Building the Kantorovich potential of three electrons on 8 sites of a face-centred cubic lattice

A finite lattice model has three electrons, at most one per site. With coordinates in units of 1/√2, the sites are A (1,0,0), B (1,1,1), C (2,2,1), D (1,2,2), E (0,3,2), F (2,3,2), G (0,2,3), H (1,3,3). The screened pair energy 200 exp(−r/5)/r is rounded to w = 164, 107, 82, 67, 45, 37 at squared distances r² = 1, 2, 3, 4, 7, 9. The mean occupations are ρ = A 0.2, B 0.4, C 0.3, D 0.9, E 0.3, F 0.3, G 0.3, H 0.3. A plan is a mixture of configurations (lists of occupied sites) with these means, and V is the least mean repulsion of any plan. No quantum state with these occupations has less.

The pair energies are
    B   C   D   E   F   G   H
A 164  82  67  45  45  45  37
B     164 164  82  82  82  67
C         164  82 164  67  82
D             164 164 164 164
E                 107 164 164
F                      82 164
G                         164

Given any potential u on the sites, call a configuration's repulsion minus its sum of u its net energy. If c is the lowest of the 56 net energies, averaging gives V ≥ c + Σ u_i ρ_i. Start from the Hartree potential Σ_{j≠i} w_ij ρ_j, rounded: u = A 202, B 324, C 348, D 325, E 345, F 345, G 333, H 354. The lowest is BFG, with c = 246 − 324 − 345 − 333 = −756, so V ≥ −756 + 980 = 224.

If every lowest configuration has at most k electrons in a set S, but ρ(S) > k, raising u on S by δ gains δ(ρ(S) − k), until a fuller configuration ties. Each step scans many sets for an S with a large gain. It lists the configurations that are lowest, then one that ties with them soonest and its present net energy.
1. S = D has ρ = 0.9 but gets none from BFG. CDH has 1 there, at 410 − 348 − 325 − 354 = −617, so δ = 139. Now u = (202, 324, 348, 464, 345, 345, 333, 354), c = −756, V ≥ 349.1.
2. S = BDE has ρ = 1.6 but gets 1 from BFG, CDH. BDH has 2 there, at 395 − 324 − 464 − 354 = −747, so δ = 9. Now u = (202, 333, 348, 473, 354, 345, 333, 354), c = −765, V ≥ 354.5.
3. S = DF has ρ = 1.2 but gets 1 from BDH, BFG, CDE, CDH. ADF has 2 there, at 276 − 202 − 473 − 345 = −744, so δ = 21. Now u = (202, 333, 348, 494, 354, 366, 333, 354), c = −786, V ≥ 358.7.
4. S = ABDEG has ρ = 2.1 but gets at most 2 from ADF, BDH, BFG, CDE, CDH. ADE has 3 there, at 276 − 202 − 494 − 354 = −774, so δ = 12. Now u = (214, 345, 348, 506, 366, 366, 345, 354), c = −810, V ≥ 359.9.
5. S = DG has ρ = 1.2 but gets 1 from ADE, ADF, BDH, BFG, CDE. DFG has 2 there, at 410 − 506 − 366 − 345 = −807, so δ = 3. Now u = (214, 345, 348, 509, 366, 366, 348, 354), c = −813, V ≥ 360.5.
6. S = ACGH has ρ = 1.1 but gets 1 from ADE, ADF, BDH, BFG, CDE, DFG. CDG has 2 there, at 395 − 348 − 509 − 348 = −810, so δ = 3. Now u = (217, 345, 351, 509, 366, 366, 351, 357), c = −816, V ≥ 360.8.

The lowest configurations can now be mixed into ρ, and such a plan attains the bound:
probability | configuration | repulsion | sum of u
0.3 | BDH | 164 + 67 + 164 = 395 | 1211
0.2 | CDE | 164 + 82 + 164 = 410 | 1226
0.1 | ADE | 67 + 45 + 164 = 276 | 1092
0.1 | ADF | 67 + 45 + 164 = 276 | 1092
0.1 | BFG | 82 + 82 + 82 = 246 | 1062
0.1 | CDG | 164 + 67 + 164 = 395 | 1211
0.1 | DFG | 164 + 164 + 82 = 410 | 1226
Hence V = 0.3·395 + 0.2·410 + 0.1·276 + 0.1·276 + 0.1·246 + 0.1·395 + 0.1·410 = 360.8, which is 128.9 below the mean field, Σ_{i<j} w_ij ρ_i ρ_j = 489.7. Relative to that 128.9, the gap was 106% initially, 9.1% after step 1, 1.6% after step 3 and 0.23% after step 5.

An error in the potential leaves the bound valid, at this price:
change | a lowest configuration | change in c | change in Σ u_i ρ_i | loss
u_D + 5 | ADE | −5 | 4.5 | 0.5
u_D − 5 | BFG | 0 | −4.5 | 4.5
u_C + 5 | CDE | −5 | 1.5 | 3.5
u_C − 5 | ADE | 0 | −1.5 | 1.5
u_F + 5 | ADF | −5 | 1.5 | 3.5
u_F − 5 | ADE | 0 | −1.5 | 1.5
u_H + 5 | BDH | −5 | 1.5 | 3.5
u_H − 5 | ADE | 0 | −1.5 | 1.5